Blume–Capel model on the strained honeycomb lattice, with J₁, J₂, J₃, J₄, h and D

The infinite strained honeycomb lattice has sites (0,0), (0,2), repeated with periods (1,3) and (−1,3), with metric R² = 4x² + y². Each site has a spin S = 0 or ±1, and H = Σ J SᵢSⱼ + Σ D Sᵢ² − Σ h Sᵢ, counting each pair once, with couplings labelled by symmetry class.

class | R² | example | pairs per site
1 | 4 | (0,0) to (0,2) | 1/2
2 | 5 | (1,−1) to (0,0) | 1
3 | 13 | (0,0) to (1,3) | 2
4 | 16 | (0,0) to (2,0) | 1

Bound the ground-state energy per site, E₀, for (J₁, J₂, J₃, J₄, h, D) = (3, −2, 1, 1, 8, 3), (3, −2, 1, 1, 7, 1), (5, 2, 1, 1, 6, 3) and (12, 5, −2, 7, 20, 8).

With spatial averages M = ⟨S⟩, Q = ⟨S²⟩ and C = ⟨SᵢSⱼ⟩, the energy per site is E = (1/2)J₁C₁ + J₂C₂ + 2J₃C₃ + J₄C₄ − hM + DQ. An inequality that holds in every state of a small cluster can be averaged over all the cluster's symmetry images. That makes it a linear constraint on these moments in any configuration, periodic or not. Below, a, b, c, … are the values on a cluster's sites, in order, and brackets give the classes of their pairs. Each step adds a constraint that the last optimum violates, and minimizes E again. The steps were picked from a wider search, with the final certificate known.

For (3, −2, 1, 1, 8, 3), E = −8M + 3Q + (3/2)C₁ − 2C₂ + 2C₃ + C₄. Term by term, E ≥ −29/2 at the moments (M, Q, C₁, C₂, C₃, C₄) = (1, 0, −1, 1, −1, −1).
On the site a (0,0), the integer N = a has ⟨N⟩ = M and ⟨N²⟩ = Q, so N(N−1) ≥ 0 gives L₁ = −M + Q ≥ 0. It was −1 at the last optimum; now linear programming gives E ≥ −23/2 at (1, 1, −1, 1, −1, −1).
On (0,0), (1,3) [in class 3], (a+b−1)(a+b−2) ≥ 0 gives L₂ = 1 − 3M + Q + C₃ ≥ 0. It was −2; now E ≥ −15/2 at (1, 1, −1, 1, 1, −1).
On (0,0), (0,2) [in class 1], (a+b)(a+b−1) ≥ 0 gives L₃ = −M + Q + C₁ ≥ 0. It was −1; now E ≥ −6 at (1, 1, 0, 1, 1, −1).
On (0,0), (2,0) [in class 4], (a+b)(a+b−1) ≥ 0 gives L₄ = −M + Q + C₄ ≥ 0. It was −1; now E ≥ −16/3 at (1/3, 1, −2/3, 1, −1, −2/3).
On the sites of L₂, (a+b)(a+b−1) ≥ 0 gives L₅ = −M + Q + C₃ ≥ 0. It was −1/3; now E ≥ −21/4 at (1/2, 1, −1/2, 1, −1/2, −1/2).
On the sites of L₃, −a − b + ab ≥ −1 in all 3² states, so L₆ = 1 − 2M + C₁ ≥ 0. It was −1/2; now E ≥ −9/2 at (1/2, 1/2, 0, 1, 0, 0).
On (1,−1), (0,0) [in class 2], (b−a)(b−a−1) ≥ 0 gives L₇ = Q − C₂ ≥ 0. It was −1/2, but (1/2, 1, 0, 1, −1/2, −1/2) still reaches −9/2.
On the sites of L₂, −a − b + ab ≥ −1 in all 3² states, so L₈ = 1 − 2M + C₃ ≥ 0. It was −1/2; now E ≥ −7/2 at (1, 1, 1, 1, 1, 0).
On the triangle a (1,−1), b (0,0), c (2,0) [ab, ac in class 2; bc in 4], (b+c−a)(b+c−a−1) ≥ 0 gives L₉ = −M + 3Q − 4C₂ + 2C₄ ≥ 0. It was −2; now E ≥ −3 at (1/2, 1/2, 0, 1/2, 0, 1/2).
The certificate is E + 3 = L₁ + (1/2)L₅ + (3/2)L₆ + (3/2)L₈ + (1/2)L₉, in which no term is negative. From above, a search of periodic cells suggests S = +1 where y ≡ 0, 5 mod 6; otherwise S = 0 (4-site cell). Per cell SᵢSⱼ sums to 0 over 2, 2 over 4, 0 over 8 and 2 over 4 pairs, which matches the optimum, so E₀ = −3.
Relative to the ordering energy (a uniformly random configuration’s energy minus this one’s), 2 + 3 = 5, the gap went 230%, 170%, 90%, 60%, 47%, 45%, 30%, 30%, 10%, 0, and dropping one constraint reopens it to 20% (L₆), 5.0% (L₈) or 10% (L₉). Dropping just L₁ or L₅ costs nothing. For general couplings the multipliers are (J₂ + h + D − J₁ − 4J₃)/2 on L₁, (J₁ + J₂ + 4J₃ + J₄ − h + D)/2 on L₅, J₁/2 on L₆, −J₂ − 2J₄ on L₇, (h − J₁ − J₂ − J₄ − D)/2 on L₈ and J₄/2 on L₉. Varying J₃ alone, the proof holds for 3/4 ≤ J₃ ≤ 3/2. Below 3/4 the structure is beaten by S = +1 everywhere, with moments (1, 1, 1, 1, 1, 1).

For (3, −2, 1, 1, 7, 1), E = −7M + Q + (3/2)C₁ − 2C₂ + 2C₃ + C₄. With L₁ to L₉, E ≥ −4 at (0, 1, −1, 1, −1, 1/2).
On the sites of L₉, −ab − ac + bc ≥ −1 in all 3³ states, so L₁₀ = 1 − 2C₂ + C₄ ≥ 0. It was −1/2; now E ≥ −15/4 at (1/4, 3/4, −1/2, 3/4, −1/2, 1/2).
On a (−1,−1), b (1,−1), c (0,0), d (0,2) [cd in 1; ac, bc in 2; ad, bd in 3; ab in 4], N = a+b−c+d has ⟨N⟩ = 2M and ⟨N²⟩ = 4Q − 2C₁ − 4C₂ + 4C₃ + 2C₄, so N(N−1) ≥ 0 gives L₁₁ = −M + 2Q − C₁ − 2C₂ + 2C₃ + C₄ ≥ 0. It was −1/4; now E ≥ −37/10 at (2/5, 4/5, −1/5, 4/5, −1/5, 3/5).
The certificate is E + 37/10 = (17/10)L₆ + (8/5)L₈ + (1/5)L₉ + (2/5)L₁₀ + (1/5)L₁₁. Take S = −1 where 3x + 5y ≡ 0, 13 mod 15; S = 0 for 6, 7; otherwise S = +1 (10-site cell). Per cell SᵢSⱼ sums to −1 over 5, 6 over 10, −4 over 20 and 2 over 10 pairs, and the moments are (2/5, 4/5, −1/5, 3/5, −1/5, 1/5), so E₀ = −37/10.
Relative to the ordering energy, 2/3 + 37/10 = 131/30, the gap went 6.9%, 1.1%, 0, and dropping one constraint reopens it to 30% (L₆), 11% (L₈), 3.1% (L₉), 3.1% (L₁₀) or 1.1% (L₁₁). The simpler choice of S = −1 where y ≡ 0, 5 mod 6; otherwise S = +1 (4-site cell) has moments (0, 1, −1, 1, −1, 1), so the certificate's nonzero term is L₉ = 1, and it lies (1/5)·1 = 1/5 above the lower bound.

For (5, 2, 1, 1, 6, 3), E = −6M + 3Q + (5/2)C₁ + 2C₂ + 2C₃ + C₄. With L₁ to L₁₁, E ≥ −9/2 at (0, 1, −1, −1, −1, −1).
On the sites of L₁₁, N = a+b+c+d has ⟨N⟩ = 4M and ⟨N²⟩ = 4Q + 2C₁ + 4C₂ + 4C₃ + 2C₄, so (N−1)(N−2) ≥ 0 gives L₁₂ = 1 − 6M + 2Q + C₁ + 2C₂ + 2C₃ + C₄ ≥ 0. It was −3; now E ≥ −9/4 at (−3/4, 1/4, −1, −1, −1, −1).
On the sites of L₁₁, N = a+b+c+d has ⟨N⟩ = 4M and ⟨N²⟩ = 4Q + 2C₁ + 4C₂ + 4C₃ + 2C₄, so N(N−1) ≥ 0 gives L₁₃ = −2M + 2Q + C₁ + 2C₂ + 2C₃ + C₄ ≥ 0. It was −4; now E ≥ −1 at (1/4, 3/4, −1/2, −1, 1/4, 1).
The certificate is E + 1 = L₃ + (1/2)L₆ + (1/2)L₁₂ + (1/2)L₁₃. Take S = −1 at (0,0), (2,2); S = 0 at (3,3), (1,5); otherwise S = +1, with periods (2,6), (−2,6) (8-site cell). Per cell SᵢSⱼ sums to −2 over 4, 0 over 8, 0 over 16 and −4 over 8 pairs, and the moments are (1/4, 3/4, −1/2, 0, 0, −1/2), so E₀ = −1.
Relative to the ordering energy, 2 + 1 = 3, the gap went 117%, 42%, 0, and dropping one constraint reopens it to 17% (L₃), 4.2% (L₆), 17% (L₁₂) or 42% (L₁₃). The simpler choice of S = −1 where x + y ≡ 0 mod 4; otherwise S = +1 (4-site cell) has moments (0, 1, −1, 0, 0, −1), so the certificate's nonzero term is L₁₂ = 1, and it lies (1/2)·1 = 1/2 above the lower bound.

For (12, 5, −2, 7, 20, 8), E = −20M + 8Q + 6C₁ + 5C₂ − 4C₃ + 7C₄. With L₁ to L₁₃, E ≥ −29/2 at (1/4, 3/4, −1/2, −1, 1, −1/2).
On the sites of L₉, (a+b+c)(a+b+c−1) ≥ 0 gives L₁₄ = −3M + 3Q + 4C₂ + 2C₄ ≥ 0. It was −7/2; now E ≥ −41/4 at (0, 1, −1, −1/4, 1, −1).
On (0,0), (2,0), (1,3) [ac, bc in 3; ab in 4], (a+b−c)(a+b−c−1) ≥ 0 gives L₁₅ = −M + 3Q − 4C₃ + 2C₄ ≥ 0. It was −3; now E ≥ −61/8 at (1/2, 1, 0, −1/8, 3/8, −1/2).
On the sites of L₉, −a − 2b − 2c + b² + c² + ab + ac + 2bc ≥ −1 in all 3³ states, so L₁₆ = 1 − 5M + 2Q + 2C₂ + 2C₄ ≥ 0. It was −3/4; now E ≥ −37/5 at (1/5, 1, −3/5, −1/5, 3/10, −4/5).
On a (−2,0), b (0,0), c (2,0), d (0,2), e (−1,3), f (1,3), add these lines, whose means follow the arrows:
  −(e + f) − 2(a + c) − 3d − 6b → −15M
  4b² + d² + e² + f² → 7Q
  2bd → 2C₁
  2(de + df) → 4C₂
  −2(ae + be + bf + cf) → −8C₃
  4(ab + bc) + 2ef → 10C₄
Over 3⁶ states the least sum is −6, so L₁₇ = 6 − 15M + 7Q + 2C₁ + 4C₂ − 8C₃ + 10C₄ ≥ 0. It was −12/5; now E ≥ −20/3 at (1/3, 2/3, −1/3, −1/6, 1/3, −1/6).
The certificate is E + 20/3 = (11/6)L₃ + (13/4)L₆ + (11/24)L₁₄ + (1/12)L₁₅ + (2/3)L₁₆ + (11/24)L₁₇. Take S = −1 at (3,−1), (0,0); S = 0 at (2,2), (4,2), (−1,3), (1,3); otherwise S = +1, with periods (0,6), (6,0) (12-site cell). Per cell SᵢSⱼ sums to −2 over 6, −2 over 12, 8 over 24 and −2 over 12 pairs, which matches the optimum, so E₀ = −20/3.
Relative to the ordering energy, 16/3 + 20/3 = 12, the gap went 65%, 30%, 8.0%, 6.1%, 0, and dropping one constraint reopens it to 2.2% (L₃), 19% (L₆), 6.9% (L₁₄), 0.69% (L₁₅), 0.69% (L₁₆) or 6.1% (L₁₇). As M = 1/3 + (1/3)L₃ − (1/2)L₆ + (1/12)L₁₄ − (1/6)L₁₅ − (1/3)L₁₆ + (1/12)L₁₇, any configuration within ε of E₀ has 1/3 − 2ε ≤ M ≤ 1/3 + (2/11)ε.

The searches whose results were kept took 0.4 s.